A one-dimensional mixture of four Bose gases with contact repulsion

Spinless particles fill an infinite line, with ħ = 1, total density 1 and pair potentials λc δ(x − x′). We bound the ground-state energy per particle, E, at λ = 0.02, 0.1, 0.5 and 2.

Species | Density | Mass | c with A | c with B | c with C | c with D
A (boson) | 0.3 | 1 | 4 | 1 | 1 | 0
B (boson) | 0.2 | 1 | 1 | 2 | 4 | 2
C (boson) | 0.3 | 4 | 1 | 4 | 2 | 2
D (boson) | 0.2 | 2 | 0 | 2 | 2 | 2

Bounds on E and e(γ) are rounded outwards (lower ones down, upper ones up). Gaps come from the printed numbers.

A Lieb–Liniger gas of density n, inverse mass μ and coupling g has the energy density μn³e(γ)/2, with γ = g/(μn). Here e rises from γ at weak coupling to π²/3, and is enclosed from its integral equation, at the unrounded γ. The lowest state of any symmetry is bosonic, so this is a lower bound for any set of species that share μ and g. Split H into such pieces, where the μ's of those that hold a species add to at most its 1/mass, and the g's of those that hold a pair to at most its λc. The pieces' energies add to a lower bound.

λ | Piece | n | μ | g | γ | e(γ) ≥ | Energy
0.02 | ABC | 0.8 | 0.13 | 0.02 | 0.192 | 0.1589 | 0.005288
0.02 | BCD | 0.7 | 0.118 | 0.02 | 0.242 | 0.1953 | 0.003952
0.02 | A | 0.3 | 0.87 | 0.06 | 0.230 | 0.1865 | 0.002190
0.02 | D | 0.2 | 0.382 | 0.02 | 0.262 | 0.2093 | 0.000320
So E ≥ 0.01175. Unused coupling: BC 0.04, BD 0.02, CD 0.02.
0.1 | ABC | 0.8 | 0.13 | 0.1 | 0.962 | 0.6201 | 0.02064
0.1 | BCD | 0.7 | 0.119 | 0.1 | 1.20 | 0.7335 | 0.01497
0.1 | A | 0.3 | 0.87 | 0.3 | 1.15 | 0.7101 | 0.00834
0.1 | D | 0.2 | 0.381 | 0.1 | 1.31 | 0.7832 | 0.00119
So E ≥ 0.0451. Unused coupling: BC 0.2, BD 0.1, CD 0.1.
0.5 | ABC | 0.8 | 0.16 | 0.5 | 3.91 | 1.564 | 0.0641
0.5 | BCD | 0.7 | 0.09 | 0.39 | 6.19 | 1.943 | 0.0300
0.5 | BD | 0.4 | 0.2 | 0.106 | 1.33 | 0.7887 | 0.0050
0.5 | A | 0.3 | 0.84 | 1.5 | 5.95 | 1.912 | 0.0217
0.5 | B | 0.2 | 0.55 | 0.004 | 0.0364 | 0.03350 | 0.0001
0.5 | D | 0.2 | 0.21 | 0.504 | 12.0 | 2.434 | 0.0020
So E ≥ 0.122. Unused coupling: BC 1.11, BD 0.504, CC 0.11, CD 0.61.
2 | ABC | 0.8 | 0.22 | 1.5 | 8.52 | 2.194 | 0.1236
2 | BCD | 0.7 | 0.0293 | 0.37 | 18.0 | 2.672 | 0.0134
2 | AB | 0.5 | 0.28 | 0.49 | 3.50 | 1.475 | 0.0258
2 | BD | 0.4 | 0.4707 | 1.63 | 8.66 | 2.205 | 0.0332
2 | A | 0.3 | 0.5 | 6.01 | 40.1 | 2.985 | 0.0201
2 | C | 0.3 | 0.0007 | 2.13 | 10100 | 3.288 | 0.00003
So E ≥ 0.216. Unused coupling: AB 0.01, AC 0.5, BB 0.01, BC 6.13, BD 2, CD 3.63, DD 2.

From above, a group of species shares one Lieb–Liniger wavefunction, with μ averaged over its particles and g over its pairs. Groups that overlap are independent, and add the mean field λc n n′ for each two of their species. Separate domains divide the line; n is then the density inside one, and its energy is weighted by its share.

λ | Group | Domain (share) | n | μ | g | γ | e(γ) ≤ | Energy
0.02 | A | 1 (0.78) | 5/13 | 1 | 0.08 | 0.208 | 0.1706 | 0.003786
0.02 | CD | 1 (0.78) | 25/39 | 0.35 | 0.04 | 0.178 | 0.1484 | 0.005336
0.02 | B | 2 (0.22) | 10/11 | 1 | 0.04 | 0.0440 | 0.04021 | 0.003323
Mean field adds 0.002308, so E ≤ 0.01476.
0.1 | A | 1 (0.78) | 5/13 | 1 | 0.4 | 1.04 | 0.6587 | 0.01462
0.1 | CD | 1 (0.78) | 25/39 | 0.35 | 0.2 | 0.891 | 0.5849 | 0.02103
0.1 | B | 2 (0.22) | 10/11 | 1 | 0.2 | 0.220 | 0.1794 | 0.01483
Mean field adds 0.01154, so E ≤ 0.0621.
0.5 | A | 1 (0.69) | 10/23 | 1 | 2 | 4.60 | 1.700 | 0.0482
0.5 | BD | 1 (0.69) | 40/69 | 0.75 | 1 | 2.30 | 1.151 | 0.0580
0.5 | C | 2 (0.31) | 30/31 | 0.25 | 1 | 4.13 | 1.612 | 0.0566
Mean field adds 0.0435, so E ≤ 0.207.
2 | A | 1 (0.47) | 30/47 | 1 | 8 | 12.5 | 2.463 | 0.1505
2 | D | 1 (0.47) | 20/47 | 0.5 | 4 | 18.8 | 2.694 | 0.0244
2 | B | 2 (0.25) | 0.8 | 1 | 4 | 5.00 | 1.769 | 0.1132
2 | C | 3 (0.28) | 15/14 | 0.25 | 4 | 14.9 | 2.570 | 0.1106
So E ≤ 0.399.

Method | λ = 0.02 | λ = 0.1 | λ = 0.5 | λ = 2
E ≥, pieces of one species (0.04 s per λ) | 0.00544 | 0.0196 | 0.047 | 0.065
E ≥, pieces of up to two species (0.09 s) | 0.00980 | 0.0377 | 0.105 | 0.182
E ≥, pieces of up to three species (0.1 s) | 0.01175 | 0.0451 | 0.122 | 0.216
E ≥, pieces of up to four species (0.1 s) | 0.01175 | 0.0451 | 0.122 | 0.216
E ≤, all independent | 0.01725 | 0.0787 | 0.343 | 1.246
E ≤, one group | 0.01699 | 0.0747 | 0.276 | 0.628
E ≤, all apart | 0.02221 | 0.0941 | 0.321 | 0.647
E ≤, best grouping | 0.01476 | 0.0621 | 0.207 | 0.399
best gap/upper bound | 20% | 27% | 41% | 46%